A metal ion with 11 nuclei, in a field

An electron spin 1/2 has H = 30 Sᶻ + Σ A S·I (model values, MHz) with 1 × ⁵¹V (I = 7/2, A = 10), 4 × ¹⁴N (I = 1, A = 3) and 6 × ¹⁹F (I = 1/2, A = −2). Bound the lowest energy E at M = Sᶻ + Σ Iᶻ = −7, 0 and 8.

Bounds are rounded outwards (lower ones down, upper ones up), and the pieces' minima and the coefficients in Hψ/ψ are rounded down. Gains and percentages come from the printed bounds.

A star of bonds has no sign problem, so by Perron–Frobenius each group's total spin K is maximal in the lowest state, K = (7/2, 4, 3). Give each a piece A S·K + βSᶻ − μm, with m = Sᶻ + Kᶻ. These sum to H − μM if Σβ = 30 + 2μ, and then E ≥ μM + the sum of their minima. Their lower Breit–Rabi levels are −A/4 − μm − ½√(A²(K+½)² + 2Aβm + β²), or AK/2 ± β/2 − μm in the stretched states m = ±(K+½). With μ = 0, β = (23, 7, 0) gives E ≥ −32.119 − 10.475 − 3.000 = −45.594 at every M.

Barta's bound is E ≥ min Hψ/ψ for any ψ > 0, with the off-diagonal elements made negative. View a group as 2K qubits with n up, and take ψ = Π zⁿ. To the diagonal energy, flip-flops add −Σ|A|z(2K − n)/2 with the electron up, and −Σ|A|n/(2z) with it down.

M = −7. The basis state Sᶻ = −1/2, Kᶻ = (1/2, −4, −3) gives E ≤ −(30 + 10×1/2 − 3×4 + 2×3)/2 = −14.5. With μ = −2.3 the minima are:
  A = 10, β = 19, at m = −1: −2.5 − 2.3 − ½√(40² − 380 + 19²) ≥ −24.681
  A = 3, β = 13, at m = −7/2: −0.75 − 8.05 − ½√(13.5² − 273 + 13²) ≥ −13.223
  A = −2, β = −6.6, at m = −5/2: 0.5 − 5.75 − ½√(7² − 66 + 6.6²) ≥ −7.827
So E ≥ −24.681 − 13.223 − 7.827 + 16.1 = −29.631. With z = (0.81, 0.16, 0.082), Hψ/ψ is at least:
  electron up, Σn = 3: −36.262 + 9.05n₁ + 1.74n₂ − 0.918n₃, least at (0, 0, 3): −39.016
  electron down, Σn = 4: 5.5 − 11.173n₁ − 10.875n₂ − 11.196n₃, least at (0, 0, 4): −39.284
So E ≥ −39.284 by Barta. Diagonalizing 25 states certifies [−27.5374, −27.5373], with ⟨Kᶻ⟩ ≈ (−0.40, −3.51, −2.89).

M = 0. The basis state Sᶻ = −1/2, Kᶻ = (7/2, 0, −3) gives E ≤ −(30 + 10×7/2 + 2×3)/2 = −35.5. With μ = −1.25 the minima are:
  A = 10, β = 12, at m = 2: −2.5 + 2.5 − ½√(40² + 480 + 12²) ≥ −23.580
  A = 3, β = 20, at m = −1/2: −0.75 − 0.625 − ½√(13.5² − 60 + 20²) ≥ −12.802
  A = −2, β = −4.5, at m = −7/2 (stretched): −3 + 2.25 − 4.375 ≥ −5.125
So E ≥ −23.580 − 12.802 − 5.125 = −41.507. With z = (1.4, 1.4, 1), Hψ/ψ is at least:
  electron up, Σn = 10: −77.3 + 12n₁ + 3.6n₂, least at (0, 4, 6): −62.9
  electron down, Σn = 11: 5.5 − 8.572n₁ − 2.572n₂, least at (7, 4, 0): −64.792
So E ≥ −64.792 by Barta. Diagonalizing 94 states certifies [−39.721, −39.720], with ⟨Kᶻ⟩ ≈ (2.89, 0.44, −2.92).

M = 8. The basis state Sᶻ = −1/2, Kᶻ = (7/2, 4, 1) gives E ≤ −(30 + 10×7/2 + 3×4 − 2×1)/2 = −37.5. With μ = 1 the minima are:
  A = 10, β = 15, at m = 3: −2.5 − 3 − ½√(40² + 900 + 15²) ≥ −31.601
  A = 3, β = 4, at m = 7/2: −0.75 − 3.5 − ½√(13.5² + 84 + 4²) ≥ −12.651
  A = −2, β = 13, at m = 1/2: 0.5 − 0.5 − ½√(7² − 26 + 13²) ≥ −6.929
So E ≥ −31.601 − 12.651 − 6.929 + 8 = −43.181. With z = (4.4, 17, 28), Hψ/ψ is at least:
  electron up, Σn = 18: −531.5 + 27n₁ + 27n₂ + 27n₃, least at (7, 8, 3): −45.5
  electron down, Σn = 19: 5.5 − 6.137n₁ − 1.589n₂ + 0.964n₃, least at (7, 8, 4): −46.315
So E ≥ −46.315 by Barta. Diagonalizing 16 states certifies [−40.4108, −40.4107], with ⟨Kᶻ⟩ ≈ (3.43, 3.98, 1.05).

Each bound's distance from the upper end of E's enclosure, relative to that end's gain below the basis state. The last two bounds optimize a log ψ that is quadratic in the n's:
M | gain | pieces | Barta | quadratic, lower | quadratic, upper
−7 | 13.0373 | 16% | 90% | −27.577 (0.30%) | −27.5371 (<0.01%)
0 | 4.22 | 42% | 594% | −41.08 (32%) | −39.670 (1.2%)
8 | 2.9107 | 95.2% | 203% | −40.72 (11%) | −40.4082 (0.086%)